Bounds on the spin states of a dimer of edge-sharing t₂g ions with nine electrons

The cluster has six orbitals and nine electrons, with model parameters in eV:
- ions A and B: orbitals xz, yz and xy at ε = 0; U = 2, J = 0.3
Each atom has Σ εᵢnᵢ + U Σ nᵢ↑nᵢ↓, plus Kanamori's (U − 5J/2)nᵢnⱼ − 2J Sᵢ·Sⱼ + J(c†ᵢ↑c†ᵢ↓cⱼ↓cⱼ↑ + h.c.) for each pair of its orbitals. The hopping −t Σσ (c†ᵢσ cⱼσ + h.c.) has t = 1 for A(xy)–B(xy); t = −0.2 for A(xz)–B(yz) and A(yz)–B(xz).

E(S) is this finite model's lowest energy with total spin S, measured from 22.1 eV, the rounded minimum without hopping. Which spin is lowest, and how much of the Hilbert space does a proof need?

Bounds are rounded outwards (lower ones down, upper ones up). Differences and percentages come from the printed numbers.

Write n(s) for an atom with n electrons and spin s. The atomic multiplets used below are
- A and B: 3(3/2) at 3.3; 3(1/2) at 4.2 and 4.8; 4(1) at 8.1; 4(0) at 8.7 and 9.6; 5(1/2) at 14; 6(0) at 21

Sort the states of spin S into classes by the multiplet on each atom, merging classes that differ by a symmetry of the bond pattern. If a state's parts have lengths xₖ, then ⟨H⟩ ≥ Σ fₖxₖ² − 2Σ τₖₗxₖxₗ, where fₖ is class k's atomic energy and τₖₗ, for l < k, is the norm of the hopping between two classes. So this comparison matrix's lowest eigenvalue bounds E(S) from below. H also conserves the parity of the electron count in each of {A(xz), B(yz)}, {A(yz), B(xz)} and {A(xy), B(xy)}, so each parity sector can have its own matrix, and E(S) is at least the least of their bounds. Numerically a lowest state lies in (even, odd, even) for S = 1/2 and (odd, odd, odd) for S = 3/2. There the matrix has five classes for S = 1/2 and two classes for S = 3/2. Hopping within a class lowers f by the amount shown.

class | A B | f | τ to earlier rows, S = 1/2 | τ to earlier rows, S = 3/2 | x² at the bound, S = 1/2 | true weight
1 | 5(1/2) 4(1) | 0 | 0.100 within | 1.07 within | 0.491 | 0.556
2 | 5(1/2) 4(0) | 0.6 | 1.02 to 1, 0.650 within | no such state | 0.374 | 0.323
3 | 5(1/2) 4(0) | 1.5 | 0.721 to 1, 0.427 to 2, 0.0667 within | no such state | 0.063 | 0.055
4 | 6(0) 3(3/2) | 2.2 | no such state | 1.04 to 1 | – | –
5 | 6(0) 3(1/2) | 3.1 | 0.883 to 1, 0.548 to 2 | no such state | 0.039 | 0.038
6 | 6(0) 3(1/2) | 3.7 | 0.883 to 1, 0.523 to 2, 0.163 to 3 | no such state | 0.033 | 0.028

With their entries unrounded, the matrices' lowest eigenvalues are at least −1.726 and −1.377. Next, keep all states below a cut in f. Alone they give an upper bound. Keeping their coupling to the rest, whose own block is replaced by floors from its comparison matrix, gives a lower bound. For S = 1/2 the cuts keep 48 and 54 of 70 states. The last row is a verified diagonalization, and the others took 0.05 s in all.

method | E(1/2) | E(3/2)
classes by charge alone | ≥ −1.557 | ≥ −1.377
classes by multiplet | ≥ −2.240 | ≥ −1.377
classes by multiplet and parity | ≥ −1.726 | ≥ −1.377
cut at 1 eV | [−1.458, −0.946] | [−1.177, −1.074]
cut at 3 eV | [−1.451, −1.118] | [−1.177, −1.176]
all states | [−1.4502, −1.4501] | [−1.1764, −1.1763]

For S = 1/2 the multiplet bound in the sector shown misses the last row's upper end by 0.2759 eV, or 19% of |E(1/2)|, which measures the gain from hopping. Making the true state's couplings between classes all negative changes nothing, so the slack comes from its parts not attaining the norms and floors. Finer classes needn't help: for S = 1/2, splitting the charge classes by multiplet lowers the bound. The ground state is a doublet, and the quartet is 273.7 to 273.9 meV higher. Given its upper bound, the rows down to classes by charge alone already exclude the other spin shown.

With every hopping scaled, the bound by multiplet and parity and a numerical eigenvector give these brackets.

factor | E(1/2) | E(3/2) | width/|E(1/2)|
0.25 | [−0.241, −0.185] | [−0.296, −0.276] | 30%
0.5 | [−0.642, −0.535] | [−0.633, −0.565] | 20%
1.5 | [−2.898, −2.454] | [−2.169, −1.815] | 18%
2 | [−4.103, −3.495] | [−2.983, −2.472] | 17%